Ground-state conditions on ⟨XX + YY⟩ for the spin-1/2 XY model in a field on the bilayer maple-leaf lattice, J = (1, 1, 1, 1), h = 2.5

Spins 1/2 with Pauli matrices X, Y, Z sit on the infinite bilayer maple-leaf lattice. Its 2D cell has twelve sites (A1 to A12), and A10(0,−1) is A10 shifted by (0,−1) cells. Each cell's 36 bonds form four symmetry classes:
class 1, J₁ = 1: A1–A2, A1–A4, A2–A4, A3–A5, A3–A10, A5–A10, A6–A9, A6–A12, A7–A8, A7–A11, A8–A11, A9–A12 (in a layer, making triangles)
class 2, J₂ = 1: A1–A10(0,−1), A2–A5(1,0), A3–A4, A6–A11, A7–A9(−1,0), A8–A12(0,1) (in a layer, making dimers)
class 3, J₃ = 1: A1–A3(0,−1), A1–A5(1,0), A2–A3, A2–A10(1,0), A4–A5, A4–A10(0,−1), A6–A7, A6–A8(0,−1), A7–A12(−1,0), A8–A9(−1,0), A9–A11, A11–A12(0,1) (in a layer, making hexagons)
class 4, J₄ = 1: A1–A12, A2–A9, A3–A11, A4–A6, A5–A7, A8–A10 (rungs, making dimers)
H = Σ J (XᵢXⱼ + YᵢYⱼ) − h Σ Zᵢ counts each bond once, with h = 2.5. Bound t₁, the mean of ⟨XX + YY⟩ over the class-1 bonds, from both sides, for every periodic state that has the least energy per site, e.

Bounds and ranges are rounded outwards (lower ends down, upper ends up), and a tiny safety margin can shift even round values. Widths and percentages come from the printed numbers.

Let t₁, t₂, t₃, t₄ be the means of ⟨XX + YY⟩ over each class and m that of ⟨Z⟩ over the sites. Then e = t₁ + 0.5 t₂ + t₃ + 0.5 t₄ − 2.5 m. Averaged over spin rotations about z, a bond has ⟨XX⟩ = ⟨YY⟩ = t/2. A ground state is stationary, ⟨[H, O]⟩ = 0 for any local O. It is also stable, ⟨P†[H, P]⟩ ≥ 0, as no local operator P can lower its energy (Bratteli–Kishimoto–Robinson). Both conditions are linear in the state, so they survive averaging over symmetries.

Call A1 site 0 and its neighbours A2, A4, A10(0,−1), A3(0,−1), A5(1,0), A12 sites 1 to 6. Then
  [H, X₀]/2i = −2.5 Y₀ − Z₀Y₁ − Z₀Y₂ − Z₀Y₃ − Z₀Y₄ − Z₀Y₅ − Z₀Y₆
  [H, Y₀]/2i = 2.5 X₀ + Z₀X₁ + Z₀X₂ + Z₀X₃ + Z₀X₄ + Z₀X₅ + Z₀X₆
For P = aX₀ + ibY₀, stability reads a²(2.5 m − t₁ − 0.5 t₂ − t₃ − 0.5 t₄) + 2ab(−2.5) + b²(2.5 m − t₁ − 0.5 t₂ − t₃ − 0.5 t₄) ≥ 0 for all real a and b. In particular a = ±b gives 5m − 2t₁ − t₂ − 2t₃ − t₄ − 5 ≥ 0 and 5m − 2t₁ − t₂ − 2t₃ − t₄ + 5 ≥ 0.
Stationarity of Y₀X₁, with equivalent strings merged and A3 as site 7, A10(1,0) as site 8 and A9 as site 9, is
  −⟨Y₀Z₁Y₅⟩ − ⟨Y₀Z₁Y₇⟩ − ⟨Y₀Z₁Y₈⟩ − ⟨Y₀Z₁Y₉⟩ + ⟨Z₀X₁X₃⟩ + ⟨Z₀X₁X₄⟩ + ⟨Z₀X₁X₅⟩ + ⟨Z₀X₁X₆⟩ = 0.

Any state bounds e from above. These repeat a unit along the given cell vectors, perhaps with commuting or disjoint gates on top, so that interval arithmetic can evaluate them on the infinite lattice.
optimized unit | repeated by | e ≤
24 unentangled spins | (1,2) (1,0) | −2.6406
24 spins with 72 commuting gates exp(−iθSᶻSᶻ), one a bond, in local axes | (1,2) (1,0) | −2.6862
one 16-site and one 8-site cluster | (1,2) (1,0) | −2.6837
one 16-site and one 8-site cluster joined by five 4-site gates | (1,2) (1,0) | −2.6968

The matrix ⟨P†Q⟩ over any list of operators is positive semidefinite in every state. A ground state averaged over symmetries keeps its energy, so entries can be equated under translations and 12 point operations, and many vanish or coincide by spin symmetries and time reversal. Optimizing over the remaining entries, or moments, is a semidefinite program, whose dual certificate is verified in interval arithmetic. The list is centred on A1, with 1 included, and reach is the sum of an operator's sites' distances from the centre, in bonds. This positivity uses X, Y, Z to reach 2 (63); H's own bond strings to reach 3 (64); other Pauli strings on bonds to reach 2 (70). Stability uses X, Y, Z to reach 1 (21); bond strings to reach 1 (54). The equations come from those short products O of two listed operators whose commutator needs no new moment. Each row minimizes and maximizes t₁, and also e where no trial energy is assumed.
row | constraints | moments | equations | t₁ | width, of the possible 4 | e | seconds for t₁
1 | positivity, and e at most the unentangled state's | 1040 | 0 | −0.596 to 0.157 | 19% | ≥ −2.9033 | 2
2 | positivity, and e at most the best trial state's | 1040 | 0 | −0.579 to 0.063 | 16% | ≥ −2.9033 | 2
3 | positivity and stationarity, with no trial state | 1040 | 12 | −0.667 to 1.334 | 50% | −2.9022 to 3.7956 | 1
4 | row 3, and stability for P on one site | 1040 | 12 | −0.628 to 0.370 | 25% | −2.9022 to −2.4999 | 1
5 | row 3, and stability for sums of one-site operators | 1040 | 12 | −0.593 to 0.343 | 23% | −2.9022 to −2.4999 | 2
6 | row 5, with bond strings in those sums | 1315 | 45 | −0.564 to 0.301 | 22% | −2.9009 to −2.4999 | 4
7 | row 6 without stationarity | 1315 | 0 | −0.565 to 0.302 | 22% | −2.9019 to −2.4999 | 3
8 | row 6, and e at most the best trial state's | 1315 | 45 | −0.561 to 0.052 | 15% | ≥ −2.9009 | 4
9 | row 8 with longer lists | 3574 | 45 | −0.509 to −0.026 | 12% | ≥ −2.8404 | 38

Row 9 takes products of spins two steps apart to reach 2 (225) for positivity. The trial energy alone (row 2) leaves a window of 0.642, stability and stationarity alone (row 6) leave 0.865, and together (row 8) they leave 0.613. With no wavefunction at all, the conditions prove e ≤ −2.4999, which is weaker than even the unentangled state.

The rows' certificates aren't printed. Row 9 gives the best lower bound on e, and a trial state the best upper one. So −2.8404 ≤ e ≤ −2.6968, which is 0.0562 to 0.1998 below the unentangled state's −2.6406. Diagonalizing 12 sites with periods (1,0) (0,1) gives an uncertified −2.5000, which the upper bound rules out for the infinite lattice.
The result is −0.509 ≤ t₁ ≤ −0.026, from row 9. The unentangled state has −0.183, and the best trial state has −0.241. Row 8 also bounds other symmetry-averaged means:
mean | proved range
t₂ | −0.600 to 0.483
t₃ | −1.101 to −0.233
t₄ | −1.331 to −0.290
XX on A1–A6 (2 steps apart) | −0.041 to 0.325
XX on A1–A7(1,0) (2 steps apart) | 0.069 to 0.521
XX on A1–A10(1,−1) (3 steps apart) | −0.711 to 0.649

At other fields, row 6 needs no trial state to give:
h | t₁ | e | width of e's range, relative to its lower end
1 | −0.667 to 0.964 | −2.3713 to −1.0000 | 58%
1.5 | −0.667 to 0.837 | −2.4990 to −1.4999 | 40%
2 | −0.637 to 0.640 | −2.6766 to −1.9999 | 25%
3 | −0.458 to 0.015 | −3.1884 to −2.9999 | 5.9%
3.5 | −0.304 to 0.001 | −3.5403 to −3.4999 | 1.1%
4.5 | −0.001 to 0.001 | −4.5001 to −4.4999 | 0.0044%